Lower bounds from smaller clusters, for charges (+5, −2, −2, −1) of masses (5, 3, 2, 1)

Four point charges move in continuous three-dimensional space, with H = Σ pᵢ²/2mᵢ + Σᵢ<ⱼ qᵢqⱼ/rᵢⱼ and ħ = 1. Particles 1 to 4 have charges +5, −2, −2, −1 and masses 5, 3, 2, 1. E is the bottom of the spectrum, at zero total momentum. Labels such as 12 name groups of particles. Bound E by splitting H.

Bounds are rounded outwards (lower ones down, upper ones up). Gaps, and percentages of them, come from the printed numbers.

If H is split into pieces, E is at least the sum of their ground energies. An attraction −g/r with kinetic energy νk²/2, where the momentum k is conjugate to the separation, has the ground energy −g²/(2ν). An isolated pair has ν = 1/mᵢ + 1/mⱼ:
attracting pairs | g | ν | energy alone
12 | 10 | 8/15 | −93.75
13 | 10 | 0.7 | −500/7
14 | 5 | 1.2 | −10.42

Drop the repulsions (23, 24, 34) and divide each particle's kinetic energy equally among its attractions. Rounded down, the pairs get ν₁₂ = 0.4; ν₁₃ = 17/30; ν₁₄ = 16/15, so E ≥ −½[100/0.4 + 100/(17/30) + 25/(16/15)] ≥ −224.96. Better, particle 1 gives 0.92 to 12 and 0.08 to 13. Then ν₁₂ = 0.5173; ν₁₃ = 0.516; ν₁₄ = 1, and E ≥ −½[100/0.5173 + 100/0.516 + 25/1] ≥ −206.06.

At zero total momentum p₁ can be eliminated, and any combination Σcₙpₙ with cⱼ − cᵢ = 1 (and c₁ = 0) is conjugate to the separation of i and j. A semidefinite program picks
k₁₂ = p₂ + 0.22p₃ + 0.31p₄, ν₁₂ = 0.519
k₁₃ = 0.13p₂ + p₃ + 0.21p₄, ν₁₃ = 0.672
k₁₄ = 0.02p₂ + 0.02p₃ + p₄, ν₁₄ = 1.113
To three decimals, Σνk² is 0.531p₂² + 0.698p₃² + 1.193p₄² + 0.404p₂·p₃ + 0.403p₂·p₄ + 0.398p₃·p₄, and twice the kinetic energy is 0.533p₂² + 0.7p₃² + 1.2p₄² + 0.4p₂·p₃ + 0.4p₂·p₄ + 0.4p₃·p₄. Unrounded, the latter minus the former is positive semidefinite. So E ≥ −½[100/0.519 + 100/0.672 + 25/1.113] ≥ −181.98.

A triple can also keep part of a repulsion. Each takes a positive part of the kinetic form, which fixes its three ν (rounded here, with their shares of the isolated values; the rest of each is spent in triples that lack that pair). Its energy is at least inf (hφ)/φ for its Hamiltonian h and any φ > 0 (Barta). Here log φ is a polynomial of 255 terms in compactified distances, and Bernstein expansions verify the infimum. With optimized shares:
123: potential −9.3/r₁₂ − 9.2/r₁₃ + 4/r₂₃, with ν₁₂ = 0.4936 (93%), ν₁₃ = 0.6331 (90%), ν₂₃ = 0.7409 (89%). Its pair 12 alone would have −87.61, and the triple is above −118.950.
124: potential −0.7/r₁₂ − 2.4/r₁₄ + 2/r₂₄, with ν₁₂ = 0.03958 (7.4%), ν₁₄ = 0.45882 (38%), ν₂₄ = 0.46087 (35%). Its pair 14 alone would have −6.277, and the triple is above −6.425.
134: potential −0.8/r₁₃ − 2.6/r₁₄ + 2/r₃₄, with ν₁₃ = 0.06653 (9.5%), ν₁₄ = 0.66685 (56%), ν₃₄ = 0.62805 (42%). Its pair 14 alone would have −5.069, and the triple is above −5.165.
So E ≥ −118.950 − 6.425 − 5.165 ≥ −130.54.

From above, 200 correlated Gaussians give E ≤ −129.89, in ball arithmetic. Relative to that energy:
pieces | E ≥ | gap | seconds
pairs, equal shares | −224.96 | 73% | –
pairs, tuned shares | −206.06 | 59% | –
pairs, mixed momenta | −181.98 | 40% | 0.03
triples | −130.54 | 0.50% | 53
Thus −130.54 ≤ E ≤ −129.89, from the row for triples. Triples close 99% of the gap that pairs leave.

The rest is uncertified. The triples' own trial energies add up to −130.02, so up to about 80% of their gap comes from bounding them, and the rest from the splitting. With the repulsions dropped, the best triples would give about −180. In the Gaussian state the repulsion is 34.1 (23), 1.98 (24) and 1.95 (34), or 73% of the pairs' gap of 52.09. Each triple's mean in that state exceeds its bound. The last column is the loss, relative to |E|, of the best splitting without that triple and its copies.
triple | mean | excess, over all copies | loss without it
123 | −118.517 | 0.433 | 31%
124 | −6.329 | 0.096 | 3.1%
134 | −5.054 | 0.111 | 2.8%

The relaxations' optimal ⟨1/r⟩, beside the Gaussian state's:
pairs | coupling | pairs' optimum | triples' optimum | Gaussians
12 | −10 | 19.3 | 17 | 17.5
13 | −10 | 14.9 | 12 | 11.8
14 | −5 | 4.49 | 1.2 | 0.996
23 | +4 | dropped | 8.5 | 8.52
24 | +2 | dropped | 1.1 | 0.988
34 | +2 | dropped | 1.1 | 0.977